Certifying the spin gap of an acyclic C₁₂H₁₄ non-Kekulé diradical in the Pariser–Parr–Pople model

The molecule is C₁₂H₁₄, with the SMILES [CH2]C(=C)C=CC=CC(=C)C([CH2])=C. Its 12 carbons, numbered in that order, have one π orbital each, and the 11 bonds are 1–2–3, 4–5–6–7–8–9, 10–11, 2–4, 8–10 and 10–12. The Hamiltonian is H = −t Σ hᵢⱼ + U Σ nᵢ↑nᵢ↓ + Σ Vᵢⱼ(nᵢ − 1)(nⱼ − 1), where hᵢⱼ = Σσ (c†ᵢσ cⱼσ + h.c.) hops along a bond. Here t = 2.4 eV and U = 11.13 eV. The geometry is idealized as flat, with bonds of 1.4 Å and 120° angles; 1–2–4–5, 2–4–5–6, 4–5–6–7, 5–6–7–8, 6–7–8–10 and 7–8–10–11 are trans. The last sum has each pair of atoms once. At r Å apart, Vᵢⱼ is the Mataga–Nishimoto form U/(1 + Ur/14.4) rounded to 0.01 eV, which at the shortest distances gives 5.35 eV at 1.40 Å, 3.87 eV at 2.425 Å and 3.52 eV at 2.80 Å.

For 12 π electrons in this finite lattice model, E(S) is the lowest energy with total spin S. Which spin lies lowest, and by how much?

Bounds are rounded outwards (lower ones down, upper ones up). Gaps and ratios come from the rounded numbers.

The Hückel levels are ±5.035, ±4.545, ±3.394, ±2.234, ±0.918 and 0 (twice) eV, so 12 free electrons leave an open shell, with two in the two orbitals at 0 eV. That level is spanned by |1⟩ − |3⟩ and |11⟩ − |12⟩, which share no atom. Atoms 1, 3, 4, 6, 8, 11 and 12 form one sublattice, against five in the other, so Ovchinnikov's rule suggests S = 1. The table has the first four of the seven possible spins.

S | multiplets | free electrons | E(S) ≤ (Lanczos vector)
0 | 226,512 | −32.25 | −19.3241
1 | 382,239 | −32.25 | −19.3402
2 | 196,625 | −30.42 | −18.2709
3 | 44,044 | −25.95 | −15.5987

The trial states suggest Δ = E(0) − E(1) ≈ 0.0161 eV, but a positive lower bound on Δ needs a lower bound on E(0) above −19.3402 eV. We minimize ⟨H⟩ over moments for which ⟨A†B⟩ is a positive semidefinite matrix, and verify the dual solution in interval arithmetic. The sector enters as ⟨A†Z⟩ = 0 for Z = Σnᵢ − 12 and the total Sᶻ − S and S⁺, which annihilate a multiplet's top state. Moments are averaged over particle–hole conjugation. Rung 0 draws A and B from 1, cᵢσ, nᵢ, nᵢ↑nᵢ↓, cᵢ↑cᵢ↓ and the spins Sᵢ, and each later rung adds a family, all together with adjoints, spin-rotated images and i ↔ j.

rung | added | moments | seconds | E(0) ≥ | E(1) ≥ | Δ ≥ | Δ ≤
0 | – | 311 and 552 | 0.8 | −32.2519 | −32.2519 | −12.9117 | 12.9278
1 | nᵢ↓cᵢ↑ on the 12 atoms | 408 and 750 | 1.1 | −22.8784 | −22.4777 | −3.5382 | 3.1536
2 | c†ᵢσ cⱼσ′ and cᵢσ cⱼσ′ on the 11 bonds | 809 and 1730 | 7.6 | −20.7889 | −20.5717 | −1.4487 | 1.2476
3 | Sᶻᵢcⱼ↑ + S⁻ᵢcⱼ↓ on the 11 bonds | 1113 and 2338 | 15 | −20.0792 | −19.9534 | −0.7390 | 0.6293
4 | nᵢcⱼ↑ on the 11 bonds | 1585 and 3295 | 37 | −19.9756 | −19.8660 | −0.6354 | 0.5419

No rung proves Δ > 0: the last leaves 0.6515 eV between the bounds on E(0), which is 40 times the expected gap. The differences of each rung's two lower bounds, −0.4007, −0.2172, −0.1258 and −0.1096 eV from rung 1 on, are only estimates, and rungs 1, 2, 3 and 4 have the sign opposite to the trial states'.

Fixing Sᶻ = 0 alone could never prove this order, since the triplet has such a component too. At rung 2 the bound with no condition on the spin is −20.8003 eV, against −20.7889 eV for S = 0.

Some uncertified moments at rung 4, beside the trial states', are:

moment | S = 0, optimum | S = 0, trial | S = 1, optimum | S = 1, trial
⟨Sᶻ₁⟩ | 0.000 | 0.000 | 0.266 | 0.302
⟨Sᶻ₂⟩ | 0.000 | 0.000 | −0.063 | −0.086
⟨Sᶻ₃⟩ | 0.000 | 0.000 | 0.264 | 0.299
⟨Sᶻ₄⟩ | 0.000 | 0.000 | 0.050 | 0.060
⟨Sᶻ₅⟩ | 0.000 | 0.000 | −0.016 | −0.050
⟨Sᶻ₆⟩ | 0.000 | 0.000 | 0.021 | 0.039
⟨Sᶻ₇⟩ | 0.000 | 0.000 | −0.003 | −0.045
⟨Sᶻ₈⟩ | 0.000 | 0.000 | 0.015 | 0.038
⟨h₁₂⟩ | 1.104 | 1.141 | 1.106 | 1.138
⟨h₂₃⟩ | 1.106 | 1.149 | 1.110 | 1.146
⟨h₂₄⟩ | 0.865 | 0.718 | 0.844 | 0.728
⟨h₄₅⟩ | 1.329 | 1.433 | 1.325 | 1.421
⟨h₅₆⟩ | 0.976 | 0.844 | 0.987 | 0.858
⟨h₆₇⟩ | 1.330 | 1.418 | 1.311 | 1.406
⟨h₇₈⟩ | 0.886 | 0.773 | 0.904 | 0.784
⟨h₈₉⟩ | 1.351 | 1.464 | 1.337 | 1.449
electrons per orbital at −2.234 | 1.835 | 1.817 | 1.826 | 1.816
electrons per orbital at −0.918 | 1.658 | 1.698 | 1.619 | 1.683
electrons per orbital at 0.000 | 1.000 | 1.000 | 1.000 | 1.000
electrons per orbital at 0.918 | 0.342 | 0.302 | 0.381 | 0.316

For the plain Hubbard model on the same graph, in units of t, the first rungs give these lower bounds on Δ.

model | E(1) ≤ | E(0) ≤ | difference | rung 1 | rung 2 | rung 3
Hubbard, U = 1t | −10.936 | −10.935 | 0.001 | −0.324 | −0.250 | −0.105
Hubbard, U = 2t | −8.918 | −8.914 | 0.004 | −0.685 | −0.536 | −0.222
Hubbard, U = 4t | −6.137 | −6.127 | 0.010 | −1.132 | −0.855 | −0.363